The order of the low levels of NC¹¹⁺ at R = 0.3 bohr

Two electrons move in the continuum around fixed nuclei: N and C are a distance R apart, where R = 0.3. In atomic units Ĥ = h₁ + h₂ + 1/r₁₂, with h = −∇²/2 − 7/r_N − 6/r_C. Energies omit the nuclear repulsion, 42/0.3 = 140. The point group is C∞v, of whose rotations about the z axis only multiples of 45° are used to sort the states. Levels are numbered 1¹Σ⁺, 2¹Σ⁺, … in each sector. How much of their order can be proved?

Bounds are rounded outwards (lower ones down, upper ones up). Gaps come from the printed numbers.

The states of h below −6.9 are counted by the eigenvalues above 1 of its Birman–Schwinger kernel. Expanding that in 1300 Sturmians, with a bound on the rest, shows that eigenvalue number 15 is at most 0.919, so there are only 14: 6×σ + 3×π + δ. Gaussian orbitals |i⟩ approximate those, and 3×σ + 2×π more allow for correlation. Bounds on their residuals prove h ≥ Σ eᵢ|i⟩⟨i| − 6.9(1 − P), where P projects on all 21. These are the main ones used below, with their radius about the centre of charge, their mean inverse distance from each kind of centre (which shows where they sit) and their e:

orbital | √⟨r²⟩ | ⟨1/r_N⟩ | ⟨1/r_C⟩ | e
1σ | 0.233 | 6.31 | 5.00 | −47.456
2σ | 0.339 | 4.46 | 5.03 | −27.913
1π | 0.493 | 2.55 | 2.48 | −18.229
3σ | 0.680 | 2.14 | 1.95 | −15.403
4σ | 0.91 | 1.64 | 1.74 | −10.758
5σ | 0.80 | 1.62 | 1.63 | −9.927
2π | 0.85 | 1.49 | 1.50 | −9.570
1δ | 0.91 | 1.34 | 1.33 | −9.008
3π | 1.1 | 1.23 | 1.21 | −8.522

Without repulsion a configuration has its bare energy, the sum of its e. A state with an electron outside P is only known to lie above −47.456 − 6.9 = −54.356, a ceiling on every bound from these orbitals. Bazley's projection restores part of the repulsion: by Cauchy–Schwarz, 1/r₁₂ is at least the operator that is (Q r₁₂ Q)⁻¹ on a set Q of configurations and 0 elsewhere, so that replacement lowers every level. Here Q holds all 441 products, and the true Ĥ in the same space gives upper bounds (14 s). Each gap is relative to the level's distance below the one-electron ion at −47.453.

level | leading configuration (uncertified) | its bare energy | lower | upper | gap
1¹Σ⁺ | (1σ)² over 99% | −47.456 − 47.456 = −94.912 | −90.915 | −90.573 | 0.79%
1³Σ⁺ | 1σ 2σ over 99% | −47.456 − 27.913 = −75.369 | −72.825 | −72.760 | 0.26%
2¹Σ⁺ | 1σ 2σ over 99% | −47.456 − 27.913 = −75.369 | −71.488 | −71.071 | 1.8%
1³Π | 1σ 1π over 99% | −47.456 − 18.229 = −65.685 | −63.551 | −63.485 | 0.41%
1¹Π | 1σ 1π 99% | −47.456 − 18.229 = −65.685 | −63.225 | −63.036 | 1.2%
2³Σ⁺ | 1σ 3σ over 99% | −47.456 − 15.403 = −62.859 | −61.188 | −61.158 | 0.22%
3¹Σ⁺ | 1σ 3σ 99% | −47.456 − 15.403 = −62.859 | −60.956 | −60.838 | 0.88%
3³Σ⁺ | 1σ 4σ over 99% | −47.456 − 10.758 = −58.214 | −56.912 | −56.844 | 0.72%
4¹Σ⁺ | 1σ 4σ over 99% | −47.456 − 10.758 = −58.214 | −56.785 | −56.633 | 1.7%
4³Σ⁺ | 1σ 5σ over 99% | −47.456 − 9.927 = −57.383 | −55.968 | −55.850 | 1.4%
5¹Σ⁺ | 1σ 5σ 99% | −47.456 − 9.927 = −57.383 | −55.953 | −55.819 | 1.6%
2³Π | 1σ 2π over 99% | −47.456 − 9.570 = −57.026 | −55.678 | −55.585 | 1.1%
2¹Π | 1σ 2π over 99% | −47.456 − 9.570 = −57.026 | −55.660 | −55.554 | 1.3%
1³Δ | 1σ 1δ over 99% | −47.456 − 9.008 = −56.464 | −55.316 | −55.125 | 2.5%
1¹Δ | 1σ 1δ over 99% | −47.456 − 9.008 = −56.464 | −55.313 | −55.107 | 2.7%
3³Π | 1σ 3π over 99% | −47.456 − 8.522 = −55.978 | −54.882 | −54.822 | 0.81%
3¹Π | 1σ 3π 99% | −47.456 − 8.522 = −55.978 | −54.803 | −54.695 | 1.5%

The same calculation puts every other level at −54.356 or above, so exactly 5·1 + 4·2 + 4·3 + 4·6 = 49 states lie lower, counting each level's spin and spatial degeneracy. The proved order is 1¹Σ⁺ < 1³Σ⁺ < 2¹Σ⁺ < 1³Π < 1¹Π < 2³Σ⁺ < 3¹Σ⁺ < 3³Σ⁺ < 4¹Σ⁺ < {4³Σ⁺, 5¹Σ⁺} < {2³Π, 2¹Π} < {1³Δ, 1¹Δ} < 3³Π < 3¹Π, with overlapping enclosures in braces.

Separate Temple–Lehmann bounds with correlated Gaussians narrow 1¹Σ⁺ to [−90.5841535, −90.5841025], 1³Σ⁺ to [−72.763994, −72.763772] and 1³Π to [−63.49225, −63.49116].

Where one configuration makes up at least half of both a triplet and a singlet of the same symmetry, the best of these enclosures test Hund's rule. The means are those of the pure configuration in each spin:

configuration | levels | ⟨r₁₂⟩ | ⟨1/r₁₂⟩ | singlet − triplet | lower level
1σ 2σ | 1³Σ⁺, 2¹Σ⁺ | 0.440, 0.312 | 2.63, 4.43 | [1.275772, 1.692994] | triplet
1σ 1π | 1³Π, 1¹Π | 0.528, 0.476 | 2.23, 2.75 | [0.26616, 0.45625] | triplet
1σ 3σ | 2³Σ⁺, 3¹Σ⁺ | 0.673, 0.661 | 1.73, 2.08 | [0.202, 0.350] | triplet
1σ 4σ | 3³Σ⁺, 4¹Σ⁺ | 0.882, 0.877 | 1.37, 1.57 | [0.059, 0.279] | triplet
1σ 5σ | 4³Σ⁺, 5¹Σ⁺ | 0.779, 0.776 | 1.54, 1.61 | [−0.103, 0.149] | undecided
1σ 2π | 2³Π, 2¹Π | 0.818, 0.816 | 1.45, 1.50 | [−0.075, 0.124] | undecided
1σ 1δ | 1³Δ, 1¹Δ | 0.877, 0.876 | 1.33, 1.35 | [−0.188, 0.209] | undecided
1σ 3π | 3³Π, 3¹Π | 1.09, 1.08 | 1.15, 1.27 | [0.019, 0.187] | triplet